Strictly correlated electrons in Ne⁻ 1s² (2s,2p)⁸ (3s,3p)¹

In the continuum and atomic units, Ne⁻ is given a spherical model density ρ by Slater's rules, with ζ rounded to two decimals. Each shell's radial distribution is ∝ r²ⁿ exp(−2ζr): 1s² has n = 1, ζ = 10 − 0.3 = 9.7; (2s,2p)⁸ has n = 2, ζ = (10 − 7·0.35 − 2·0.85)/2 → 2.93; (3s,3p)¹ has n = 3, ζ = (10 − 8·0.85 − 2)/3 → 0.4. Pairs at distance d repel with w = 1/d. V is the least mean repulsion of any plan, a joint distribution of the 11 positions with density ρ.

Bounds on V are rounded outwards (lower ones down, upper ones up), and percentages come from the printed numbers unless stated otherwise. Lieb and Oxford's integral is replaced by an upper bound.

Per electron, the shells have
shell | ⟨1/r⟩ | ⟨r⟩ | ⟨r²⟩ | mean 1/d with itself and later shells
1s | 9.70 | 0.155 | 0.0319 | 6.062, 1.454, 0.1333
2sp | 1.47 | 0.853 | 0.874 | 1.064, 0.1333
3sp | 0.133 | 8.75 | 87.5 | 0.1033
The Hartree energy is U = ½∬ρρ/d ≈ 2·6.062 + 16·1.454 + 2·0.1333 + 32·1.064 + 8·0.1333 + 0.5·0.1033 ≈ 70.8. The unrounded terms give 70.83896, which is used below.

A first bound uses only ∫r²ρ ≈ 2·0.0319 + 8·0.874 + 1·87.5 ≈ 94.6. As Σ_{i<j} d² = 11Σ|r_i|² − |Σr_i|², the mean d² of the 55 pairs is at most (1/5)·94.6 ≈ 18.9, and since w is falling and convex in d², V is at least 55 times w at that d²: V ≥ 12.6.

Lieb and Oxford's inequality gives V ≥ U − 1.68∫ρ^(4/3) ≥ U − 1.68·15.47 ≥ 44.8.

Upper bounds. The mean number N(r) within r is 1, 2, … at r = 0.137, 0.276, 0.449, 0.575, 0.686, 0.797, 0.920, 1.07, 1.30, 2.60. Cut ρ into 2200 thin shells of equal weight, deal them into 200 equally likely configurations, optimize each one's angles and rotate it at random. Placing electrons at N(r) = t, 1 + t, 2 + t, … for 0 < t < 1 gives V ≤ 50.507, the zigzag t, 2 − t, 2 + t, 4 − t, 4 + t, … gives 50.092, and annealing the deal gives 50.072 (12 s).

Lower bounds. Suppose w ≥ g = u(r) + u(r′) + Σ_{l≤L} K_l(r, r′) P_l(cos θ) at all radii and mutual angles θ, where each kernel K_l is positive semidefinite. Summed over all pairs and self-pairs, its term is a sum of squared multipole moments, which average at least those of ρ (zero for l > 0). So V ≥ 10∫ρu + ½∬ρρK₀ − ½Σ∫ρK_l(r, r). A semidefinite program finds g in 20 radial splines, and interval arithmetic checks it everywhere, lowering it slightly where needed. Gaps to the best plan are relative to U − V ≈ 20.8:
L | unknowns | V ≥ | gap | time | g at r = r′ = 0.74
0 | 210 | 40.983 | 44% | 12 s | 0.676
1 | 420 | 49.046 | 4.9% | 13 s | 0.948 + 0.378 cos θ
2 | 630 | 49.898 | 0.84% | 16 s | 1.028 + 0.497 cos θ + 0.145 P₂
3 | 840 | 49.999 | 0.35% | 17 s | 1.065 + 0.562 cos θ + 0.220 P₂ + 0.049 P₃
4 | 1050 | 50.000 | 0.35% | 26 s | 1.065 + 0.562 cos θ + 0.220 P₂ + 0.049 P₃
Terms of g under 0.0005 in size are left out.

So 50.000 ≤ V ≤ 50.072, and rounding outwards, −20.839 ≤ V − U ≤ −20.766. What follows is uncertified. In the best plan, multipole fluctuations account for 5% of the unrounded gap (l = 0), 6% (l = 1), 10% (l = 2) and 8% (l = 3). The rest is any other l, w − g on the plan's pairs, and discretization. The point-charge-plus-continuum model of V − U, −1.451∫ρ^(4/3) + 0.005317∫|∇ρ|²/ρ^(4/3) ≈ −22.413 + 1.732 = −20.681, is too shallow, missing that bracket by 0.41% of U − V.

The bound's derivative approximates the Kantorovich potential v = δV/δρ; a trap −v would balance the repulsion. The last three columns are averages over the best plan, for an electron at r and for the count within r:
r | N(r) | ρ | v − v(11) | r² × outward force | distance to nearest neighbour | count's variance
0.057 | 0.20 | 193 | 17.9 | 0.04 | 0.30 | 0.16
0.098 | 0.60 | 88 | 17.4 | 0.15 | 0.27 | 0.24
0.22 | 1.68 | 11 | 15.2 | 0.87 | 0.28 | 0.33
0.42 | 2.81 | 2.9 | 12.1 | 2.24 | 0.44 | 0.19
0.56 | 3.87 | 2.2 | 10.6 | 3.13 | 0.56 | 0.47
0.68 | 4.95 | 1.6 | 9.46 | 3.92 | 0.65 | 0.11
0.8 | 6.03 | 1.1 | 8.52 | 4.68 | 0.72 | 0.50
0.94 | 7.15 | 0.66 | 7.59 | 5.44 | 0.79 | 1.03
1.1 | 8.16 | 0.35 | 6.69 | 6.15 | 0.93 | 0.27
1.4 | 9.29 | 0.098 | 5.40 | 7.18 | 1.2 | 0.39
7.5 | 10.39 | 0.00018 | 0.417 | 9.72 | 6.9 | 0.24
11 | 10.77 | 5.1×10⁻⁵ | 0 | 9.89 | 10 | 0.17

How closely the rounded series for g follow w at r = r′ = 0.74:
θ | w | L = 1 | L = 2 | L = 4
15° | 5.177 | 1.313 | 1.638 | 1.845
30° | 2.611 | 1.275 | 1.549 | 1.705
45° | 1.766 | 1.215 | 1.416 | 1.509
60° | 1.351 | 1.137 | 1.258 | 1.297
75° | 1.110 | 1.046 | 1.099 | 1.106
90° | 0.956 | 0.948 | 0.956 | 0.955
105° | 0.852 | 0.850 | 0.841 | 0.849
120° | 0.780 | 0.759 | 0.761 | 0.778
150° | 0.700 | 0.621 | 0.688 | 0.700
180° | 0.676 | 0.570 | 0.676 | 0.674

Each program's dual is a relaxed pair distribution. In any plan 11 + 2⟨Σ_{i<j} P_l(cos θ)⟩ is a mean square, but these distributions need to keep it nonnegative only for l ≤ L:
l | L = 1 | L = 2 | L = 4 | plan
1 | 1.0 | 0.9 | 0.7 | 0.4
2 | −31 | 2.5 | 2.0 | 2.6
3 | 21 | −14 | 4 | 4
4 | 40 | 44 | 27 | 28
5 | 0.4 | −5 | 18 | 10
6 | −1.4 | 24 | 7 | 9

Some of the plan's configurations, as radii and angles from the outermost, with their repulsion before rounding:
12 at 0°, 1.3 at 166°, 1.1 at 109°, 1.0 at 55°, 0.98 at 41°, 0.95 at 89°, 0.48 at 129°, 0.46 at 115°, 0.38 at 62°, 0.26 at 47°, 0.043 at 158°: repulsion 49.9
7.8 at 0°, 1.6 at 130°, 1.2 at 98°, 1.0 at 126°, 0.73 at 62°, 0.69 at 42°, 0.68 at 47°, 0.61 at 124°, 0.31 at 127°, 0.24 at 104°, 0.069 at 46°: repulsion 50.1
9.2 at 0°, 1.4 at 140°, 1.3 at 123°, 0.95 at 99°, 0.87 at 11°, 0.74 at 78°, 0.60 at 82°, 0.52 at 68°, 0.39 at 172°, 0.18 at 83°, 0.089 at 77°: repulsion 50.0
6.9 at 0°, 1.6 at 142°, 1.3 at 121°, 0.89 at 94°, 0.80 at 12°, 0.79 at 83°, 0.59 at 89°, 0.54 at 66°, 0.41 at 171°, 0.16 at 84°, 0.11 at 79°: repulsion 50.0
6.1 at 0°, 1.5 at 134°, 1.5 at 129°, 0.85 at 89°, 0.83 at 87°, 0.76 at 3°, 0.57 at 81°, 0.55 at 76°, 0.42 at 178°, 0.14 at 83°, 0.13 at 82°: repulsion 50.0